Spin- and valley-polarized electrons in graphene's n = 1 Landau level at ν = 2/3 with Coulomb repulsion: bounds in the thermodynamic limit

Spin- and valley-polarized electrons are restricted to graphene's n = 1 Landau level of the infinite plane, at filling ν = 2/3. In units of the magnetic length ℓ and e²/ℓ, the potential's Fourier transform is 2πf(q)/q with f = 1, the level's form factor is F(q) exp(−q²/4) with F = 1 − (1/4) q², and a uniform background cancels the q = 0 term. Bound e, the least energy per particle of a translation-invariant state.

Bounds are rounded outwards (lower ones down, upper ones up). Gaps come from the printed numbers.

A full level has the exchange energy −X, with X = ½∫ f F² exp(−q²/2) dq ≈ 0.43083 (rounded up), and uniform Hartree–Fock has e₀ = −νX ≈ −0.2872. Fourier components b_G of the local filling add Σ b_G² U(G)/(2ν), where U is the direct minus the exchange potential. These periodic states (the crystals are triangular), averaged over translations, bound e from above. Each shows its first shells with |b_G| > 0.002, with U at the unrounded G, and r collects the other shells and the rounding.
Stripes of wave number 1.45, G ≈ 1.45, 2.90, 5.80: e₀ + (3/4)·[2·0.276²·(−0.624) + 2·0.138²·(−0.405) + 2·0.069²·(−0.178) + r] ≤ −0.372, with r ≈ −0.001.
Hole crystal, G ≈ 1.56, 2.69, 3.11: e₀ + (3/4)·[6·0.182²·(−0.630) + 6·0.055²·(−0.441) + 6·0.029²·(−0.372) + r] ≤ −0.3885, with r ≈ −2×10⁻⁵.
Two-hole bubbles, G ≈ 1.10, 1.90, 2.20: e₀ + (3/4)·[6·0.172²·(−0.497) + 6·0.013²·(−0.596) + 6·0.021²·(−0.539) + r] ≤ −0.366, with r ≈ −0.015.
Three-hole bubbles, G ≈ 0.90, 1.56, 1.80: e₀ + (3/4)·[6·0.170²·(−0.298) + 6·0.006²·(−0.630) + 6·0.027²·(−0.612) + r] ≤ −0.340, with r ≈ −0.017.

The pair projector on relative angular momentum m has the Fourier transform 4π L_m(q²) exp(−q²/2), with Laguerre's L_m. A positive-definite interaction costs at least its Hartree energy less its self-energy, which for that projector is ν − (−1)^m per particle. Pairs with even m don't occur, so their energies can be changed freely, and the others can be lowered. So add any pair energies w_m with w_m ≤ 0 for odd m and P(q) = f F² + 2q Σ w_m L_m(q²) ≥ 0 for q ≥ 0. As hole pairs can't be negative, the number of pairs per particle at each odd m is also at least 2(2ν − 1)/ν = 1. Then e ≥ −X − (1/3) Σ_even w_m + (2/3) Σ_odd w_m.
With w₀, …, w₂ = −0.096, −0.039, 0, Σ w_m L_m(x) = −0.135 + 0.039 x, at x = q². An exact root count shows P ≥ 0, with a local minimum of 0.00015 at q ≈ 1.73. So e ≥ −0.43083 + (−1/3)·(−0.096) + (2/3)·(−0.039) ≥ −0.4249.
With w₀, …, w₄ = −0.1896, −0.0781, −0.0289, 0, 0.0029, Σ w_m L_m(x) = −0.2937 + 0.1243 x − 0.0115 x²/2! − 0.0116 x³/3! + 0.0029 x⁴/4!, at x = q². An exact root count shows P ≥ 0, with local minima of 0.00022 at q ≈ 1.59 and 0.0090 at q ≈ 3.07. So e ≥ −0.43083 + (−1/3)·(−0.2156) + (2/3)·(−0.0781) ≥ −0.4111.

The table gives the best such bound, with w_m to six places, as more m are used, so its rows are separate certificates that can beat the more coarsely rounded working above. It also describes the dual optimum (uncertified): the rings where P = 0, which carry all its structure factor, and its pairs per particle in each channel, which would be 4/3 without correlations.
m ≤ | e ≥ | gap | first rings, q | pairs, m = 1, 3, … | time
0 | −0.4309 | 42% | – | – | 70 ms
2 | −0.4249 | 36% | 1.73 | 1.00 | 0.3 s
4 | −0.4110 | 22% | 1.59, 3.08 | 1.00, 1.00 | 0.4 s
6 | −0.4110 | 22% | 1.59, 3.08 | 1.00, 1.00, 2.60 | 0.3 s
8 | −0.4110 | 22% | 1.59, 3.08 | 1.00, 1.00, 2.60, 1.23 | 0.1 s
12 | −0.4103 | 22% | 1.57, 2.62, 3.21 | 1.00, 1.07, 2.34, 1.11 | 0.2 s
20 | −0.4100 | 21% | 1.55, 2.23, 2.86 | 1.00, 1.10, 2.24, 1.22 | 0.4 s
32 | −0.4099 | 21% | 1.55, 2.10, 2.60 | 1.00, 1.10, 2.22, 1.25 | 1 s
So −0.4099 ≤ e ≤ −0.3885, with the lower bound from the row m ≤ 32, whose own certificate isn't printed. Gaps are shares of e₀ − (−0.3885) = 0.1013, and include the trial state's error.

Other fillings, with m ≤ 20:
ν | e ≥ | e ≤ | best state tried
1/6 | −0.2992 | −0.2868 | electron crystal
1/4 | −0.3525 | −0.3263 | electron crystal
1/3 | −0.3890 | −0.3462 | electron crystal
2/5 | −0.4081 | −0.3544 | electron crystal
1/2 | −0.4262 | −0.3613 | electron crystal